A Landau-level droplet of ten spin-polarized fermions at L = 77 with inverse-square repulsion: bounds from smaller clusters

Ten spin-polarized fermions in the plane are restricted to one Landau level, with orbitals of angular momentum 0, 1, 2, … and total angular momentum L = 77, which leaves 5,013 states. A pair of relative angular momentum m (odd) has the energy V_m = 1/m, which is 1/r² in the lowest level, scaled. Bound the least interaction energy E.

Bounds are rounded outwards (lower ones down, upper ones up), the certificate's constant down, and the first term of each S(x) up. Gaps come from the printed numbers.

The energy is Σ V_m n_m, where n_m ≥ 0 is the mean number of pairs with that m, so conditions on the n_m bound it from below. The m of the 45 pairs sum to 10/2 times the part of L that isn't in the centre of mass, so Σ m n_m ≤ 10·77/2 = 385, a mean m ≤ 77/9. The optimum, on the convex hull of V_m, is n₇ = 10 and n₉ = 35, with V₇ = 1/7 and V₉ = 1/9, so E ≥ 10·(1/7) + 35·(1/9) → 5.31.

The guiding-centre structure factor at wave number √x is a mean square. Averaged over directions, that says S(x) = 5 exp(x/2) + Σ n_m L_m(x) ≥ 0, with Laguerre's L_m. With the first term rounded up, that optimum has S(0.4) ≈ 6.11 + 10·(−0.458) + 35·(−0.492) ≈ −15.7. Imposing it at 19 points up to x = 5 gives 9.30, at n₁ ≈ 0.509, n₃ ≈ 20.47, n₉ ≈ 3.89, n₁₁ ≈ 13.47 and n₂₁ ≈ 6.66 (rounded afterwards). The rounded certificate is V_m ≥ 0.7269 − 0.042 m + 0.79 L_m(0.5) + 0.087 L_m(1.2) + 0.13 L_m(1.5) for m = 1, 3, …, 77, so E ≥ 45·0.7269 − 0.042·385 − 0.79·6.43 − 0.087·9.12 − 0.13·10.59 ≥ 9.29. The unrounded certificate, which isn't printed, proves the stronger 9.30.

Clusters give another bound. Let e_k(M) be the least energy of k particles with angular momentum M. Any k of the ten have the same energy per pair as the whole, and a mean internal M ≤ 77(k − 1)/9, so the lower convex hull of e_k over all M ≤ 77 bounds that energy. Only M near the mean are listed, but the hull also takes in the others, bounded by diagonalization or by the hull for k − 1.
k = 3, mean M ≤ 154/9: for M = 13 to 22, e₃ ≥ 0.55, 0.5452, 0.4305, 0.4305, 0.4269, 0.3541, 0.3541, 0.3525, 0.3007, 0.3007. The hull rests on M = 15 and 18, so E ≥ (45/3)·[(8/27)·0.4305 + (19/27)·0.3541] ≥ 5.65.
k = 4, mean M ≤ 77/3: for M = 21 to 30, e₄ ≥ 1.1829, 1.026, 1.026, 1.0003, 0.9858, 0.8515, 0.8515, 0.836, 0.8281, 0.7266. The hull rests on M = 22 and 26, so E ≥ (45/6)·[(1/12)·1.026 + (11/12)·0.8515] ≥ 6.49.

From above, the best single configuration, in the orbitals 0, 1, 6, 7, 8, 9, 10, 11, 12, 13, has n₁, n₃, …, n₁₅ ≈ 6.28, 7.45, 6.68, 5.29, 3.85, 2.63, 2.58, 2.77 and, from all its unrounded n_m, E ≤ 12.30. Diagonalization gives 4.83, 9.63, 6.31, 4.57, 3.90, 3.34, 2.93, 2.58 and E ≤ 11.45.
bound | largest matrix | E ≥ | gap/11.45 | time
pairs | 1 | 5.31 | 54% | –
pairs and S(x) | 1 | 9.30 | 19% | 70 ms
k = 3 | 40 | 5.65 | 51% | 10 ms
k = 4 | 297 | 6.49 | 43% | 70 ms

For L = 74 to 79, the best of these methods, rerun at each L, put E in [9.93, 12.15], [9.72, 12.02], [9.51, 11.76], [9.30, 11.45], [9.11, 11.45], [8.92, 11.30].